Lower bounds from smaller clusters, for a biexciton on an ionized donor with hole mass 2 and electron mass 1 in a plane

Five point charges move in a continuous plane, with H = Σ pᵢ²/2mᵢ + Σᵢ<ⱼ qᵢqⱼ/rᵢⱼ and ħ = 1. Particles 1 to 5 have charges +1, +1, +1, −1, −1 and masses ∞, 2, 2, 1, 1. E is the bottom of the spectrum, with identical particles symmetric in space. Labels such as 14 name groups of particles. Bound E by splitting H.

Bounds are rounded outwards (lower ones down, upper ones up). Gaps, and percentages of them, come from the printed numbers.

If H is split into pieces, E is at least the sum of their ground energies. An attraction −g/r with kinetic energy νk²/2, where the momentum k is conjugate to the separation, has the ground energy −2g²/ν. An isolated pair has ν = 1/mᵢ + 1/mⱼ:
attracting pairs | g | ν | energy alone
14, 15 | 1 | 1 | −2
24, 25, 34, 35 | 1 | 1.5 | −4/3

Drop the repulsions (12, 13, 23, 45) and divide each particle's kinetic energy equally among its attractions. Rounded down, the pairs get ν₁₄ = ν₁₅ = 1/3; ν₂₄ = ν₂₅ = ν₃₄ = ν₃₅ = 7/12, so E ≥ −2[2 × 1/(1/3) + 4 × 1/(7/12)] ≥ −25.715. Better, particle 2 gives 0.5 to 24 and 0.5 to 25; 3 gives 0.5 to 34 and 0.5 to 35; 4 gives 0.5 to 14, 0.25 to 24 and 0.25 to 34; 5 gives 0.5 to 15, 0.25 to 25 and 0.25 to 35. Then ν₁₄ = ν₁₅ = ν₂₄ = ν₂₅ = ν₃₄ = ν₃₅ = 0.5, and E ≥ −2[6 × 1/0.5] = −24.000.

Any combination Σcₙpₙ with cⱼ − cᵢ = 1 (and c₁ = 0) is conjugate to the separation of i and j. A semidefinite program picks
k₁₄ = 0.225p₂ + 0.225p₃ + p₄ + 0.096p₅, ν₁₄ = 0.622
k₁₅ = 0.225p₂ + 0.225p₃ + 0.096p₄ + p₅, ν₁₅ = 0.622
k₂₄ = −0.523p₂ + 0.038p₃ + 0.477p₄ − 0.079p₅, ν₂₄ = 0.793
k₂₅ = −0.523p₂ + 0.038p₃ − 0.079p₄ + 0.477p₅, ν₂₅ = 0.793
k₃₄ = 0.038p₂ − 0.523p₃ + 0.477p₄ − 0.079p₅, ν₃₄ = 0.793
k₃₅ = 0.038p₂ − 0.523p₃ − 0.079p₄ + 0.477p₅, ν₃₅ = 0.793
To three decimals, Σνk² is 0.499p₂² + 0.499p₃² + 0.998p₄² + 0.998p₅² + 0.001p₂·p₄ + 0.001p₂·p₅ + 0.001p₃·p₄ + 0.001p₃·p₅, and twice the kinetic energy is 0.5p₂² + 0.5p₃² + p₄² + p₅². Unrounded, the latter minus the former is positive semidefinite. So E ≥ −2[2 × 1/0.622 + 4 × 1/0.793] ≥ −16.520.

A triple can also keep part of a repulsion. Each takes a positive part of the kinetic form, which fixes its three ν (rounded here, with their shares of the isolated values; the rest of each is spent in triples that lack that pair). Its energy is at least inf (hφ)/φ for its Hamiltonian h and any φ > 0 (Barta). Here log φ is a polynomial of 255 terms in compactified distances, and Bernstein expansions verify the infimum. With optimized shares:
145: potential −0.38/r₁₄ − 0.38/r₁₅ + 0.47/r₄₅, with ν₁₄ = 0.2694 (27%), ν₁₅ = 0.2694 (27%), ν₄₅ = 0.2440 (12%). Its pair 14 alone would have −1.072, and the triple is above −1.0915.
245 (and likewise 345): potential −0.18/r₂₄ − 0.18/r₂₅ + 0.265/r₄₅, with ν₂₄ = 0.2086 (14%), ν₂₅ = 0.2086 (14%), ν₄₅ = 0.0050 (0.25%). Its pair 24 alone would have −0.3106, and the triple is above −0.3125.
124 (and likewise 125, 134, 135): potential −0.31/r₁₄ − 0.46/r₂₄ + 0.5/r₁₂, with ν₁₄ = 0.2804 (28%), ν₂₄ = 0.5409 (36%), ν₁₂ = 0.0613 (12%). Its pair 24 alone would have −0.7824, and the triple is above −0.7924.
234 (and likewise 235): potential −0.36/r₂₄ − 0.36/r₃₄ + 0.5/r₂₃, with ν₂₄ = 0.3858 (26%), ν₃₄ = 0.3858 (26%), ν₂₃ = 0.0487 (4.9%). Its pair 24 alone would have −0.6719, and the triple is above −0.6784.
So E ≥ −1.0915 − 2 × 0.3125 − 4 × 0.7924 − 2 × 0.6784 ≥ −6.243.

From above, 300 correlated Gaussians give E ≤ −4.097, in ball arithmetic. Relative to that energy:
pieces | E ≥ | gap | seconds
pairs, equal shares | −25.715 | 528% | –
pairs, tuned shares | −24.000 | 486% | –
pairs, mixed momenta | −16.520 | 303% | 0.02
triples | −6.243 | 52% | 100
Thus −6.243 ≤ E ≤ −4.097, from the row for triples. Triples close 83% of the gap that pairs leave.

The rest is uncertified. The triples' own trial energies add up to −6.170, so up to about 3.4% of their gap comes from bounding them, and the rest from the splitting. With the repulsions dropped, the best triples would give about −15.6. In the Gaussian state the repulsion is 2.64 (12, 13), 0.932 (23) and 1.57 (45), or 41% of the pairs' gap of 12.423. Each triple's mean in that state exceeds its bound. The last column is the loss, relative to |E|, of the best splitting without that triple and its copies.
triple | mean | excess, over all copies | loss without it
145 | −0.8200 | 0.2715 | 10%
245 (×2) | −0.0612 | 0.5026 | 13%
124 (×4) | −0.5816 | 0.8432 | 93%
234 (×2) | −0.4145 | 0.5278 | 24%

The relaxations' optimal ⟨1/r⟩, beside the Gaussian state's:
pairs | coupling | pairs' optimum | triples' optimum | Gaussians
12, 13 | +1 | dropped | 1.1 | 1.32
14, 15 | −1 | 6.43 | 3.4 | 3.04
23 | +1 | dropped | 0.63 | 0.932
24, 25, 34, 35 | −1 | 5.04 | 2.3 | 1.81
45 | +1 | dropped | 0.81 | 1.57